A Landau-level droplet of twelve bosons at L = 31 with contact repulsion: bounds from smaller clusters

Twelve bosons in the plane are restricted to one Landau level, with orbitals of angular momentum 0, 1, 2, … and total angular momentum L = 31, which leaves 5,262 states. A pair of relative angular momentum m (even) has the energy V_m = 1 at m = 0 and 0 beyond. Bound the least interaction energy E.

Bounds are rounded outwards (lower ones down, upper ones up), the certificate's constant down, and the first term of each S(x) up. Gaps come from the printed numbers.

The energy is Σ V_m n_m, where n_m ≥ 0 is the mean number of pairs with that m, so conditions on the n_m bound it from below. The m of the 66 pairs sum to 12/2 times the part of L that isn't in the centre of mass, so Σ m n_m ≤ 12·31/2 = 186, a mean m ≤ 31/11. That allows n₂ = 66, so it gives only E ≥ 0.

The guiding-centre structure factor at wave number √x is a mean square. Averaged over directions, that says S(x) = 6 exp(x/2) + Σ n_m L_m(x) ≥ 0, with Laguerre's L_m. With the first term rounded up, that optimum has S(1.5) ≈ 12.71 + 66·(−0.875) ≈ −45.0. Imposing it at 19 points up to x = 5 gives 11.91, at n₀ ≈ 11.91, n₂ ≈ 37.60, n₆ ≈ 10.55 and n₈ ≈ 5.94 (rounded afterwards). The rounded certificate is V_m ≥ 0.5218 − 0.0925 m + 0.415 L_m(1.2) + 0.0625 L_m(1.5) for m = 0, 2, …, 30, so E ≥ 66·0.5218 − 0.0925·186 − 0.415·10.94 − 0.0625·12.71 ≥ 11.89. The unrounded certificate, which isn't printed, proves the stronger 11.91.

Clusters give another bound. Let e_k(M) be the least energy of k particles with angular momentum M. Any k of the twelve have the same energy per pair as the whole, and a mean internal M ≤ 31(k − 1)/11, so the lower convex hull of e_k over all M ≤ 31 bounds that energy. Only M near the mean are listed, but the hull also takes in the others, bounded by diagonalization or by the hull for k − 1.
k = 3, mean M ≤ 62/11: for M = 1 to 10, e₃ ≥ 3, 1.5, 0.75, 0.75, 0.75, 0, 0, 0, 0, 0. The one internal state at M = 3 has (3 V₀ + 9 V₂)/4. The hull rests on M = 3 and 6, so E ≥ (66/3)·[(4/33)·0.75 + (29/33)·0] ≥ 2.00.
k = 4, mean M ≤ 93/11: for M = 4 to 13, e₄ ≥ 2, 1.9999, 1.3818, 1.3749, 0.6635, 0.6635, 0.6635, 0.6635, 0, 0. The hull rests on M = 8 and 12, so E ≥ (66/6)·[(39/44)·0.6635 + (5/44)·0] ≥ 6.46.
k = 5, mean M ≤ 124/11: for M = 7 to 16, e₅ ≥ 3.547, 2.3764, 2.2579, 1.8005, 1.8005, 1.2296, 1.2296, 1.2296, 0.6294, 0.6294. The hull rests on M = 10 and 12, so E ≥ (66/10)·[(4/11)·1.8005 + (7/11)·1.2296] ≥ 9.48.
k = 6, mean M ≤ 155/11: for M = 10 to 19, e₆ ≥ 3.87, 3.8344, 3.1281, 3.1281, 2.6938, 2.1429, 2.1429, 2.1429, 1.7095, 1.7095. The hull rests on M = 12 and 15, so E ≥ (66/15)·[(10/33)·3.1281 + (23/33)·2.1429] ≥ 10.74.
k = 7, mean M ≤ 186/11: for M = 12 to 21, e₇ ≥ 5.7553, 5.7553, 4.9103, 4.4471, 4.4471, 3.9812, 3.4194, 3.4194, 2.9656, 2.9656. The hull rests on M = 15 and 18, so E ≥ (66/21)·[(4/11)·4.4471 + (7/11)·3.4194] ≥ 11.92.

From above, the best single configuration, in the orbitals 0³ 3⁸ 7¹ (exponents are occupations), has n₀, n₂, …, n₁₄ ≈ 19.67, 24.61, 8.64, 10.83, 0.38, 1.88, 0, 0 and, from all its unrounded n_m, E ≤ 19.68. Diagonalization gives 14.83, 30.51, 6.68, 8.15, 4.75, 0.82, 0.21, 0.04 and E ≤ 14.84.
bound | largest matrix | E ≥ | gap/14.84 | time
pairs | 1 | 0.00 | 100% | –
pairs and S(x) | 1 | 11.91 | 20% | 10 ms
k = 3 | 14 | 2.00 | 87% | 10 ms
k = 4 | 39 | 6.46 | 56% | 20 ms
k = 5 | 101 | 9.48 | 36% | 20 ms
k = 6 | 331 | 10.74 | 28% | 90 ms
k = 7 | 1175 | 11.92 | 20% | 2 s

For L = 28 to 33, the best of these methods, rerun at each L (reaching k = 8, 7, 7, 7, 7 and 7, with clusters capped at 1,600 states), put E in [14.27, 16.47], [13.09, 15.91], [12.50, 15.00], [11.92, 14.84], [11.35, 14.07], [10.80, 13.83].